Handy–Bessis bounds for the potential 4/r⁸ + r (two dimensions, ℓ = 1)

A particle in two dimensions has H = ½p² + V(r), with V = 4/r⁸ + r and ħ = m = 1. Its angular momentum is ℓ = 1. Bound the lowest level of this sector, E₀.

Bounds, including derived ones, are rounded outwards (lower ones down, upper ones up). Widths and widening factors come from the printed numbers.

The reduced radial function u obeys −0.5u″ + Uu = Eu, with U = 4r⁻⁸ + 0.375r⁻² + r, and vanishes at the origin faster than any power. The lowest state has no node, so μₜ = ∫rᵗu dr are the moments of a positive measure. For a test function h, (H − E)h = R with
  R = −0.5h″ + (r + 0.375r⁻² + 4r⁻⁸ − E)h.
At E = E₀, ∫Ru dr = 0. Taking h = rᵗ for any integer t gives
  μₜ₊₁ − Eμₜ − 0.125(2t + 1)(2t − 3)μₜ₋₂ + 4μₜ₋₈ = 0
With μ₀ = 1, in terms of E, μ₁, μ₋₁, μ₂, μ₋₂, μ₋₃ and μ₋₄,
  μ₋₈ = (8E − 8μ₁ − 3μ₋₂)/32
  μ₋₉ = (−8 + 8Eμ₋₁ + 5μ₋₃)/32
  μ₋₇ = (8Eμ₁ − 3μ₋₁ − 8μ₂)/32
  μ₋₁₀ = (−8μ₋₁ + 8Eμ₋₂ + 21μ₋₄)/32

Their Hankel matrix must be positive, also when weighted by r. Where that fails, some h has R > 0, which the integral above forbids at E₀. At E = 2.76,
  h = r⁶ − 18r⁵ + 120r⁴ − 330r³ + 143r² + 880r − 1131 + 390r⁻¹
  h″ = 30r⁴ − 360r³ + 1440r² − 1980r + 286 + 780r⁻³
  R = r⁷ − 20.76r⁶ + 169.68r⁵ − 675.825r⁴ + 1227.05r³ − 189.68r² − 2693.55r + 3422.185 − 746.4r⁻¹ − 420.125r⁻² − 315.75r⁻³ + 480r⁻⁴ − 1320r⁻⁵ + 572r⁻⁶ + 3520r⁻⁷ − 4524r⁻⁸ + 1560r⁻⁹
R is positive for r > 0, with minimum 0.63 at r ≈ 1.84. As h > 0 too, the local energy E + R/h exceeds E, and E₀ > 2.76 (Barta).
At E = 3.5,
  h = r⁶ + 2000r⁵ − 30000r⁴ + 160000r³ − 340000r² + 210000r − 5000 + 4000r⁻¹
  h″ = 30r⁴ + 40000r³ − 360000r² + 960000r − 680000 + 8000r⁻³
  R = r⁷ + 1996.5r⁶ − 37000r⁵ + 264985.375r⁴ − 919250r³ + 1568750r² − 1160000r + 234000 + 64750r⁻¹ − 1871r⁻² + 5500r⁻³ − 120000r⁻⁴ + 640000r⁻⁵ − 1360000r⁻⁶ + 840000r⁻⁷ − 20000r⁻⁸ + 16000r⁻⁹
R is positive for r > 0, with minimum 1600 at r ≈ 3.25. Here h changes sign at r ≈ 1.01 and 3.86. Kept only where h < 0, so that hR < 0, the test function is a trial state of energy below E, so E₀ < 3.5.
The table has the best bounds found as more moments are used, each with an exactly checked h. Diagonalization guides the search for E. The interval's width is relative to the first excitation energy in this sector, E₁ − E₀ ≈ 1.33.

moments | matrix size | E₀ | width | seconds
r⁻⁶ to r⁴ | 6 | ≥ 1.34 | — | 0.03
r⁻⁷ to r⁵ | 7 | ≥ 2.27 | — | 0.04
r⁻⁸ to r⁶ | 8 | [2.28, 3.37] | 0.82 | 0.05
r⁻⁹ to r⁷ | 9 | [2.79, 3.33] | 0.41 | 0.06
r⁻¹¹ to r⁹ | 11 | [2.849, 2.868] | 0.014 | 0.09
r⁻¹³ to r¹¹ | 13 | [2.8558, 2.8578] | 0.0015 | 0.2
r⁻¹⁵ to r¹³ | 15 | [2.85708, 2.85730] | 1.7×10⁻⁴ | 0.2
r⁻¹⁷ to r¹⁵ | 17 | [2.857194, 2.8572180] | 1.8×10⁻⁵ | 0.3
r⁻²¹ to r¹⁹ | 21 | [2.85721574, 2.85721587] | 9.8×10⁻⁸ | 0.5

With moments from r⁻¹¹ to r⁹: leaving out the matrix weighted by r widens the interval to [2.72, 2.868], by a factor of 7.8.

Let E* be the lowest level for ℓ = 2. With test functions h,
  R = −0.5h″ + (r + 1.875r⁻² + 4r⁻⁸ − E)h
  μₜ₊₁ − Eμₜ − 0.125(2t + 3)(2t − 5)μₜ₋₂ + 4μₜ₋₈ = 0
  μ₋₈ = (8E − 8μ₁ − 15μ₋₂)/32
  μ₋₉ = (−8 + 8Eμ₋₁ − 7μ₋₃)/32
  μ₋₇ = (8Eμ₁ − 15μ₋₁ − 8μ₂)/32
At E = 3.17,
  h = r⁶ − 20r⁵ + 157r⁴ − 596r³ + 1070r² − 705r + 63 + 60r⁻¹
  h″ = 30r⁴ − 400r³ + 1884r² − 3576r + 2140 + 120r⁻³
  R = r⁷ − 23.17r⁶ + 220.4r⁵ − 1106.815r⁴ + 3121.82r³ − 4744.525r² + 2968.35r + 796.54 − 1512.075r⁻¹ + 122.125r⁻² − 27.5r⁻³ + 628r⁻⁴ − 2384r⁻⁵ + 4280r⁻⁶ − 2820r⁻⁷ + 252r⁻⁸ + 240r⁻⁹
R is positive for r > 0, with minimum 0.26 at r ≈ 3.44. Also h > 0, so E* > 3.17.
At E = 3.7,
  h = r⁶ + 1000r⁵ − 15000r⁴ + 81000r³ − 180000r² + 133000r − 20000 + 3000r⁻¹
  h″ = 30r⁴ + 20000r³ − 180000r² + 486000r − 360000 + 6000r⁻³
  R = r⁷ + 996.3r⁶ − 18700r⁵ + 136486.875r⁴ − 487825r³ + 860875r² − 603225r − 80500 + 238275r⁻¹ − 37496r⁻² + 6625r⁻³ − 60000r⁻⁴ + 324000r⁻⁵ − 720000r⁻⁶ + 532000r⁻⁷ − 80000r⁻⁸ + 12000r⁻⁹
R is positive for r > 0, with minimum 320 at r ≈ 1.23. Here h changes sign at r ≈ 1.07 and 3.83, so E* < 3.7.
Moments from r⁻²¹ to r¹⁹ put E* in [3.23243966, 3.23243982], and E* − E₀ in [0.37522379, 0.37522408].